Which solvable potential comes closest to a hollow Gaussian well in five dimensions?

In the continuum in five dimensions, H = −∇² + V(r) (ħ = 1, mass ½), with V(r) = −200r²e^(−r²). With n radial nodes, bound the levels (n = 0, ℓ = 0), (n = 0, ℓ = 1), (n = 0, ℓ = 2) and (n = 2, ℓ = 0) by pointwise comparison with solvable potentials. Errors, in brackets, are relative to the binding energy.

Bounds are rounded outwards (lower ones down, upper ones up). Errors and the gap come from the printed numbers.

Let U be V plus the centrifugal term. If U − W ≥ c everywhere, min–max puts each level above c plus W's level, and U − W ≤ c puts it below. Each c is proved in interval arithmetic, for rounded parameters. Only some of the forms tried are listed. On each side the last is the best, leaving aside any that barely improves on a simpler one. Errors are measured from the middle of the node count's interval.

For n = 0, ℓ = 0, U = −200r²e^(−r²) + 2/r², and a validated node count gives −59.909 < E < −59.908.
- The Coulomb form, W = s(s − 1)/r² − b/r, has the level −b²/(2n + 2s)². With s = 2 and b = 7.8: W = 2/r² − 7.8/r and U − W ≥ −65.88, tightest at r ≈ 1.0. Adding −(7.8/4)² ≈ −3.80 gives E ≥ −69.7 (16%).
- The Morse form, W = α²b²(e^(−2α(r − s)) − 2e^(−α(r − s))), has the level −α²(b − n − ½)² if b > n + ½, on the whole line, which only lowers it. With α = 1.1, s = 0.948 and b = 7.55: W = 68.973025[e^(−2.2(r − 0.948)) − 2e^(−1.1(r − 0.948))] and U − W ≥ −3.25, tightest at r ≈ 0.23 and 1.1. Adding −(1.1·7.05)² ≈ −60.14 gives E ≥ −63.4 (5.8%).
- From below, the search found no gain from moving s away from 2 in the Coulomb form.
- Kratzer, with s = 16 and b = 479: W = 240/r² − 479/r and U − W ≤ 167.45, tightest at r ≈ 0.99 and 1.7. Adding −(479/32)² ≈ −224.06 gives E ≤ −56.6 (5.5%).
- The pseudoharmonic form, W = s(s − 1)/r² + b²r², has the level b(4n + 2s + 1). With s = 6.65 and b = 6.09: W = 37.5725/r² + 37.0881r² and U − W ≤ −146.019, tightest at r ≈ 0.90 and 1.4. Adding 6.09·14.3 ≈ 87.087 gives E ≤ −58.93 (1.6%).
The gap is 7.5%. This is how far the two best curves lie from U:
r | 0.62 | 0.82 | 1 | 1.3 | 1.5
probability inside r | 2% | 15% | 43% | 89% | 98%
Morse, below | 12.06 | 4.97 | 0.43 | 3.93 | 11.40
pseudoharmonic, above | 13.12 | 0.47 | 0.22 | 0.08 | 0.67

For n = 0, ℓ = 1, U = −200r²e^(−r²) + 6/r², and a validated node count gives −55.825 < E < −55.824.
- Coulomb, with s = 3 and b = 17: W = 6/r² − 17/r and U − W ≥ −57.03, tightest at r ≈ 1.1. Adding −(17/6)² ≈ −8.03 gives E ≥ −65.1 (17%).
- Morse, with α = 1.2, s = 1 and b = 6.87: W = 67.963536[e^(−2.4(r − 1)) − 2e^(−1.2(r − 1))] and U − W ≥ −0.13, tightest at r ≈ 0.32, 1.1 and ∞. Adding −(1.2·6.37)² ≈ −58.43 gives E ≥ −58.6 (5.0%).
- Kratzer, with s = 16.6 and b = 503: W = 258.96/r² − 503/r and U − W ≤ 176.49, tightest at r ≈ 1.0 and 1.7. Adding −(503/33.2)² ≈ −229.54 gives E ≤ −53.0 (5.1%).
- Pseudoharmonic, with s = 6.99 and b = 6.11: W = 41.8701/r² + 37.3321r² and U − W ≤ −146.586, tightest at r ≈ 0.91 and 1.4. Adding 6.11·14.98 ≈ 91.528 gives E ≤ −55.05 (1.4%).

For n = 0, ℓ = 2, U = −200r²e^(−r²) + 12/r², and a validated node count gives −50.200 < E < −50.199.
- Coulomb, with s = 4 and b = 29.1: W = 12/r² − 29.1/r and U − W ≥ −45.73, tightest at r ≈ 1.1. Adding −(29.1/8)² ≈ −13.23 gives E ≥ −59.0 (18%).
- Morse, with α = 1.3, s = 1.05 and b = 6.07: W = 62.267881[e^(−2.6(r − 1.05)) − 2e^(−1.3(r − 1.05))] and U − W ≥ −0.23, tightest at r ≈ 1.1 and ∞. Adding −(1.3·5.57)² ≈ −52.43 gives E ≥ −52.7 (5.0%).
- Kratzer, with s = 16.8 and b = 503: W = 265.44/r² − 503/r and U − W ≤ 176.07, tightest at r ≈ 1.0 and 1.7. Adding −(503/33.6)² ≈ −224.11 gives E ≤ −48.0 (4.4%).
- Pseudoharmonic, with s = 7.47 and b = 6.13: W = 48.3309/r² + 37.5769r² and U − W ≤ −147.329, tightest at r ≈ 0.92 and 1.4. Adding 6.13·15.94 ≈ 97.712 gives E ≤ −49.61 (1.2%).

For n = 2, ℓ = 0, U = −200r²e^(−r²) + 2/r², and a validated node count gives −19.09 < E < −19.08.
- Morse, with α = 1.3, s = 0.82 and b = 6.83: W = 78.836641[e^(−2.6(r − 0.82)) − 2e^(−1.3(r − 0.82))] and U − W ≥ 0, tightest at r ≈ 0.20, 1.2 and ∞. Adding −(1.3·4.33)² ≈ −31.69 gives E ≥ −31.7 (66%).
- Kratzer, with s = 13 and b = 340: W = 156/r² − 340/r and U − W ≤ 116.96, tightest at r ≈ 0.82 and 2.0. Adding −(340/30)² ≈ −128.44 gives E ≤ −11.4 (40%).
- Pseudoharmonic, with s = 4.99 and b = 4.91: W = 19.9101/r² + 24.1081r² and U − W ≤ −107.95, tightest at r ≈ 0.65 and 1.7. Adding 4.91·18.98 ≈ 93.19 gives E ≤ −14.7 (23%).

By these comparisons, the step from (n = 0, ℓ = 2) up to (n = 2, ℓ = 0) is between 17 and 38, which proves their order.